The magnetization curve of the spin-(2, ½) Heisenberg chain with single-ion anisotropy

Each cell n ∈ ℤ has spins aₙ and bₙ of lengths 2 and ½ (ħ = 1), and

H = H₀ − h Sᶻ_total, with H₀ = Σₙ [aₙ·bₙ + bₙ·aₙ₊₁ − 0.5 (aᶻₙ)²].

Bound M, the ground state's Sᶻ per cell, for h ≥ 0.

Bounds on energies, M and h are rounded outwards (lower ones down, upper ones up). Widths come from the printed bounds.

Let e(h) be the ground-state energy per cell. At h = 2.8, the translates of

K = 0.61 a₂·b₂ + 0.39 a₃·b₃ + 0.39 b₁·a₂ + 0.61 b₂·a₃ − 0.25 (aᶻ₂)² − 0.25 (aᶻ₃)² − 1.4 aᶻ₂ − 1.4 aᶻ₃ − 0.82 bᶻ₁ − 1.16 bᶻ₂ − 0.82 bᶻ₃

add up to H. The lowest sectors of K begin at −8.55511 for total Sᶻ = 5/2 (20 states), −8.549 for 7/2 (12), −8.522 for 9/2 (5) and −7 for 11/2 (1). So e(2.8) ≥ −8.5552.

Below, L ≤ e comes in the same way from clusters of up to seven spins, with optimized weights. These are separate certificates, which are not printed, and L(2.8) = −8.55403 improves on the bound from K. A matrix-product state with ⟨H₀⟩ ≤ ε and magnetization m (both rounded safely) gives e ≤ U = ε − hm, rounded up. Reversing all spins shows that M ≥ 0 for h > 0. A ground state at h is a trial state at h′, so (h′ − h)M ≤ U(h) − L(h′), and the best h′ on each side gives the last column. A cluster certificate proves M = 2.5 for h > 4.761.

h | ε | m | U | L | proved M
0 | −4.35383 | 1.5 | −4.35383 | −4.35405 | within ±1.51
0.4 | −4.35383 | 1.5 | −4.95383 | −4.95399 | 1.49945 to 1.50008
0.8 | −4.35383 | 1.5 | −5.55383 | −5.55399 | 1.49972 to 1.50010
1.2 | −4.35383 | 1.5 | −6.15383 | −6.15397 | 1.49981 to 1.50013
1.6 | −4.35383 | 1.5 | −6.75383 | −6.75396 | 1.49986 to 1.50017
2 | −4.35383 | 1.5 | −7.35383 | −7.35396 | 1.49990 to 1.50025
2.4 | −4.35383 | 1.5 | −7.95383 | −7.95398 | 1.49992 to 1.50040
2.8 | −4.35383 | 1.5 | −8.55383 | −8.55403 | 1.49993 to 1.50077
3.2 | −4.35383 | 1.5 | −9.15383 | −9.15415 | 1.4999 to 1.5016
3.6 | −4.35383 | 1.5 | −9.75383 | −9.75444 | 1.499 to 1.556
4 | −3.5862 | 1.6945 | −10.3642 | −10.376 | 1.52 to 1.91
4.4 | −2.213 | 2.0226 | −11.1124 | −11.127 | 1.84 to 2.22
4.8 | 0 | 2.5 | −12 | −12 | 2.5

The trial energy −4.35383 − 1.5h exceeds L(0) by at most 0.00022 and L(3.2) by at most 0.00032, so 1.5 − 0.00022/h ≤ M ≤ 1.5 + 0.00032/(3.2 − h) in between. For 0.9 ≤ h ≤ 2.7, this keeps M within 1.49975 to 1.50064, where 3/2 is 3/5 of saturation. The trial state at h = 0 has, averaged over n, ⟨aᶻₙ⟩ = 1.938, ⟨bᶻₙ⟩ = −0.438, ⟨aₙ·bₙ⟩ = −1.222, ⟨bₙ·aₙ₊₁⟩ = −1.222 and ⟨(aᶻₙ)²⟩ = 3.818.

At h = 2, the rows 0.4 and 2.8 give (−4.95399 + 7.35383)/1.6 ≤ M ≤ (−7.35383 + 8.55403)/0.8. That interval depends on the cluster (a run of sites in the order a₁, b₁, a₂, …) as follows. The row b₁…b₃ beats the −8.5552 of K on the same cluster, because K has simple weights in place of the optimal ones.

best of up to three clusters of each length, by the sum of both L | L(0.4) | L(2.8) | M(2) | width, as a part of saturation | time
b₁a₂b₂ | −5.15 | −8.609 | 1.37 to 1.57 | 8.0% | 0.02 s
a₁…b₂ | −4.966 | −8.566 | 1.492 to 1.516 | 0.96% | 0.1 s
b₁…b₃ | −4.9552 | −8.55469 | 1.4991 to 1.5011 | 0.080% | 0.07 s
a₁…b₃ | −4.95457 | −8.55467 | 1.4995 to 1.5011 | 0.064% | 0.5 s
first table (up to 7 spins) | −4.95399 | −8.55403 | 1.49990 to 1.50025 | 0.014% | 0.9 s

The rounded table can't prove an exactly flat plateau, but it limits how wide one can be. A state of magnetization M has ⟨H₀⟩ ≥ L + hM for every row of the first table. To be a ground state it must lie at or below every trial energy, which is possible only between the fields listed here for chosen values of M.

M | ⟨H₀⟩ ≥ | lowest h | highest h
1/2 | −4.35405 | 0 | (−4.35383 + 4.35405)/(1.5 − 0.5) ≤ 0.01
3/2 | −4.35396 | 0 | (−3.5862 + 4.35396)/(1.6945 − 1.5) ≤ 3.95